A donor with mass ratio 2, m = 2: a moment bootstrap for the energy, and which identities to add

An electron moves at distance r from a charge 1 fixed at the origin, and at distance ρ from the z axis. Its mass is 2 along z and 1 across, so throughout, the z terms of ∇² and of products of gradients are divided by 2. E is the lowest level with angular momentum 2 about the z axis. In the crystal's effective atomic units
  H = −∇²/2 + V, with V = −1/r.
A large variational calculation gives E ≈ −0.0606688 (computed), and the continuum for this symmetry starts at 0. The task is to prove a lower bound without a basis set.

The configurations are 0 ≤ ρ ≤ r. The lowest state is unique and has no nodes beyond those that its symmetry forces, so it is χ times a function of r and ρ, where χ = (x + iy)². As ∇²χ = 0, ∇²(χf) = χΔf, where Δf = ∇²f + 2∇χ·∇f/χ. Then
  |∇r|² = 1/2 + ρ²/(2r²), |∇ρ|² = 1, ∇r·∇ρ = ρ/r, Δr = 6/r − ρ²/(2r³), Δρ = 5/ρ.

Let ψ be the lowest state, ⟨X⟩ the mean of X with weight |ψ|², and g = ∇ ln(ψ/χ). For any function f, ⟨f(H − E)⟩ = 0, which after integrating by parts reads
  ⟨f|g|²/2 + f(V − E) − Δf/4⟩ = 0.
For any vector field Y, integrating by parts gives
  ⟨Y·g + div Y/2⟩ = 0,
where div includes the weight |χ|², so that div(h∇v) = ∇h·∇v + hΔv. Here Y and ∇f must stay bounded near the charges, have no jumps, and grow at most like a power, so that no boundary term is left. The bootstrap keeps a few of these identities, forgets that they come from a wave function, and allows any probability distribution of the configuration and of g that satisfies them. The bound is the lowest energy of any allowed distribution. An identity that this distribution already satisfies can't improve it alone. One that it violates may not either, if other distributions tie with it. To prove a bound, add the identities with multipliers, so that f and Y become sums, and κ multiplies the virial theorem, ⟨|g|²/2 − V′/2⟩ = 0, where V′ is the derivative of V with respect to a dilation, which multiplies each term by its degree in length. Completing the square in g gives
  ⟨f(V − E) − κV′/2 − Δf/4 + div Y/2 − |Y|²/(2(f + κ))⟩ ≤ 0, provided that f ≥ 0 and f + κ ≥ 0.
So if the function in these brackets is nowhere negative with E₀ in place of E, then (E − E₀)⟨f⟩ ≥ 0, and E ≥ E₀. “Proved” means that this was verified rigorously for all configurations by Bernstein subdivision. Proved bounds are rounded down, and the gaps and their percentages come from the bounds and E as printed. Limits are for ε → 0⁺, and a vanishing probability can still add to a mean that is large there. The distributions are rounded, so they meet even the kept identities only to within about 3% of their terms.

Each round scans a list of 17 simple identities for single additions, taking each f with its matching Y. It also looks for groups, by adding all the identities up to some degree and, if they gain, dropping the least useful in turn. It sets aside additions that gain too little, are numerically doubtful, or would bring more than 6 new identities or 17 in all. Of the rest it keeps the one with the largest estimate of ln(old gap/new gap)/(n + 1), even if another has a better bound. Here n is the number of identities added, and the gap is to the computed E. Any other additions shown are picked afterwards, and only if their bounds are worse and don't nearly tie. The tests on the distributions also come afterwards, and play no part in the choice.

Start with (1) and (2):
  (1) f = 1: ⟨|g|²⟩/2 − ⟨1/r⟩ − E = 0.
  (2) Y = ∇r: ⟨∇r·g⟩ + 3⟨1/r⟩ − ⟨ρ²/r³⟩/4 = 0.
With f = 1 and Y = 0.3637∇r, E ≥ −0.0662 is proved, which leaves a gap of 0.0055 to the computed E.
The allowed distribution with the lowest energy is about this one (computed), which no wave function has:
  probability 0.66 at r = 5, ρ = 5 (perpendicular to the axis), with g = −0.364∇r
  probability 0.34 at r = 1/ε, ρ = 1/ε (far away, perpendicular to the axis), with g = −0.364∇r

Round 1. Some of the candidate identities, tested on this distribution with E = −0.0662:
  (3) Y = ρ∇ρ: ⟨ρ∇ρ·g⟩ + 3 = 0.
    Here the left side tends to −∞.
  (4) f = r: ⟨r|g|²⟩/2 − 3⟨1/r⟩/2 + ⟨ρ²/r³⟩/8 − 1 − E⟨r⟩ = 0.
    Here the left side tends to +∞.
  (5) Y = r∇r: ⟨r∇r·g⟩ + 13/4 = 0.
    Here the left side tends to −∞.
  (6) f = ρ²: ⟨ρ²|g|²⟩/2 − 3 − ⟨ρ²/r⟩ − E⟨ρ²⟩ = 0.
    Here the left side tends to +∞.
  (7) Y = ρ²∇r: ⟨ρ²∇r·g⟩ + 4⟨ρ²/r⟩ − ⟨ρ⁴/r³⟩/4 = 0.
    Here the left side tends to −∞.
  (8) The virial theorem, from ⟨[H, G]⟩ = 0 for the generator G of dilations: ⟨|g|²⟩/2 − ⟨1/r⟩/2 = 0.
    Here the left side is 0.0662 − 0.0660 ≈ 0.0002.
Adding identities to those kept so far would give (computed):
  (3), (4) and (5): E ≥ −0.0638
  (6) and (7): no gain (meaning under about 1% of what is left to gain)
  (8): no gain
Keep (3), (4) and (5). Leaving one of them out would give, for example (computed):
  (4) and (5) alone: no gain
  (3) and (4) alone: no gain
With f = 1 + 0.99r and Y = (0.9 + 0.5r)∇r − 0.147ρ∇ρ, E ≥ −0.0639 is proved, which leaves a gap of 0.0032.
The allowed distribution with the lowest energy is about this one (computed), which no wave function has:
  probability 1 at r = 6.4, ρ = 6.4 (perpendicular to the axis), with g = −0.559∇r + 0.13∇ρ
  probability 0.99ε at r = 1/ε, ρ = 0 (far away, along the axis), with g = −0.505∇r
  probability 0.7ε at r = 1/ε, ρ = 1/ε (far away, perpendicular to the axis), with g = −0.505∇r + 0.15∇ρ

Round 2. Some of the candidate identities, tested on this distribution with E = −0.0639:
  (6) as above.
    Here the left side tends to +∞.
  (7) as above.
    Here the left side tends to −∞.
  (9) f = r²: ⟨r²|g|²⟩/2 − 13/4 − ⟨r⟩ − E⟨r²⟩ = 0.
    Here the left side tends to +∞.
  (10) Y = r²∇r: ⟨r²∇r·g⟩ + 7⟨r⟩/2 + ⟨ρ²/r⟩/4 = 0.
    Here the left side tends to −∞.
  (11) f = rρ²: ⟨rρ²|g|²⟩/2 − 3⟨r⟩ − 5⟨ρ²/r⟩/2 + ⟨ρ⁴/r³⟩/8 − ⟨ρ²⟩ − E⟨rρ²⟩ = 0.
    Here the left side tends to +∞.
  (12) Y = rρ²∇r: ⟨rρ²∇r·g⟩ + 17⟨ρ²⟩/4 = 0.
    Here the left side tends to −∞.
Adding identities to those kept so far would give (computed):
  (6) and (7): no gain
  (9) and (10): E ≥ −0.0624
  (11) and (12): no gain
Keep (9) and (10). Leaving one of them out would give, for example (computed):
  (9) alone: E ≥ −0.0632
With f = 1 − 0.027r + 0.00736r² and Y = (0.3505 + 0.02r + 0.0026r²)∇r − 0.0233ρ∇ρ, E ≥ −0.0625 is proved, which leaves a gap of 0.0018.
The allowed distribution with the lowest energy is left out, because once rounded it would make an addition that gains look useless.

Round 3. Some of the candidate identities:
  (13) Y = rρ∇ρ: ⟨rρ∇ρ·g⟩ + 3⟨r⟩ + ⟨ρ²/r⟩/2 = 0.
Adding identities to those kept so far would give (computed):
  (13): E ≥ −0.06165
  (7): E ≥ −0.06243
Keep (13). With f = 1 + 0.0058r + 0.00203r² and Y = (0.3666 + 0.04r − 0.00099r²)∇r + (0.0017rρ − 0.03734ρ)∇ρ, E ≥ −0.06168 is proved, which leaves a gap of 0.0010.
One more round was tried, but did not end in a better proved bound.

With 8 identities, the gap is 18% of the first one, and 1.7% of the binding energy.